Partition function of an Ising spin glass on a random cubic graph

Spins σ = ±1 on sites a to j have H = −ΣJσσ′ over 15 bonds.
J = 1: ai, bj, eh, fj, ij
J = −1: ad, bh, cg, ch, de, di
J = 3: ag
J = −3: bg, cf, ef
Bound ln Z at kT = 4.

Bounds are rounded outwards (lower ones down, upper ones up), and the gaps between them come from the printed numbers.

As a trial state, keep only the tree ad, ag, bg, bh, cf, cg, di, ef, ij. Correlations multiply along it, with t₁ = tanh(1/4) = 0.2449 and t₃ = tanh(3/4) = 0.6351, so the other bonds' J⟨σσ⟩ are: ai via d, t₁²; bj via gadi, −t₁³t₃²; ch via gb, t₁²t₃; de via agcf, −t₁²t₃³; eh via fcgb, −t₁²t₃³; fj via cgadi, t₁⁴t₃². Gibbs–Bogoliubov adds (t₁² + t₁²t₃ − t₁³t₃² − 2t₁²t₃³ + t₁⁴t₃²)/T to 10 ln 2 + 5 ln cosh(1/4) + 4 ln cosh(3/4), so ln Z ≥ 8.134. Retuning the tree's correlations gives 8.138, with di moving most, to −0.31.

If a random tree contains each bond with probability ρ, then H is the mean of tree models with couplings J/ρ, and convexity bounds ln Z from above. With the two trees
ag, bg, bj, cg, ch, de, di, ef, eh
ad, ag, ai, bg, bh, cf, ef, fj, ij
equally likely, ln Z ≤ 10 ln 2 + (11/2) ln cosh(1/2) + 3 ln cosh(3/4) + (1/2) ln cosh(3/2) ≤ 8.795. Weighting all spanning trees by Π|J| makes ρ = |J| times the effective resistance: it runs from about 0.48 on ch to about 0.83 on ag. The unrounded values give 8.806.

Any n sites can hold Σρ ≤ n − 1, and within that limit the best ρ evens out |J|/ρ. Taking the densest part each time, and then contracting it, gives cf, ef, with Σ|J| = 6 for two tree bonds; then ag, bg, with Σ|J| = 6 for two tree bonds; then the rest, with Σ|J| = 11 for five tree bonds. So ln Z ≤ 10 ln 2 + 4 ln cosh(3/4) + 5 ln cosh(11/20) ≤ 8.686, whatever the signs.

Splitting Z by the relative signs of some spins merges them into one, which feels the sum of their fields. Each line bounds one branch's ln Z with its own best ρ, after any constant ΣJσσ′/T among the merged spins.
c = e: field −d − 6f − g; 9 ln 2 + ln cosh(3/2) + 2 ln cosh(3/4) + 4 ln cosh(1/2) + ln cosh(1/4) ≤ 8.122
c = −e: field d − g − 2h; 9 ln 2 + 2 ln cosh(3/4) + 5 ln cosh(1/2) + ln cosh(1/4) ≤ 7.387
c = e = a: field −2d − 6f + 2g + i; 8 ln 2 + ln cosh(3/2) + ln cosh(3/4) + 4 ln cosh(9/16) + ln cosh(1/4) ≤ 7.292
c = e = −a: field −6f − 4g − i; 8 ln 2 + ln cosh(3/2) + ln cosh(1) + ln cosh(3/4) + 2 ln cosh(1/2) + 2 ln cosh(1/4) ≤ 7.395
c = −e = a: field 2g − 2h + i; 8 ln 2 + ln cosh(3/4) + 2 ln cosh(5/8) + 2 ln cosh(3/8) + 2 ln cosh(1/4) ≤ 6.371
c = −e = −a: field 2d − 4g − 2h − i; 8 ln 2 + ln cosh(1) + 2 ln cosh(3/4) + 3 ln cosh(1/2) + ln cosh(1/4) ≤ 6.887
The table sums Z over these branches and those of further splits, giving each its own retuned tree for the lower bound. The spins are picked greedily for the upper bound, in an untimed search. Gaps are relative to ln Z − 10 ln 2, which by enumeration is 1.354.
spins merged | ln Z ≥ | ln Z ≤ | gap | time
ce | 8.184 | 8.514 | 24% | 0.08 s
cea | 8.231 | 8.447 | 16% | 0.2 s
cead | 8.250 | 8.418 | 12% | 0.2 s
ceadb | 8.272 | 8.392 | 8.9% | 0.3 s
ceadbj | 8.284 | 8.285 | 0.074% | 0.05 s

Of one ring of 3 bonds, none is frustrated; of two rings of 4 bonds, cfeh is frustrated. Enumeration gives the levels −17 (×4), −15 (×18), −13 (×28), −11 (×28), … and ln Z = 8.285. Bethe's choice ρ = 1 gives 8.305, which the bounds already show to be too high. At other temperatures, without branching, ln Z is bounded as follows.
T | tree ≥ | exact | reweighted ≤
16 | 7.01 | 7.02 | 7.05
8 | 7.24 | 7.29 | 7.40
2 | 11.03 | 11.37 | 12.92
1 | 18.69 | 18.95 | 23.77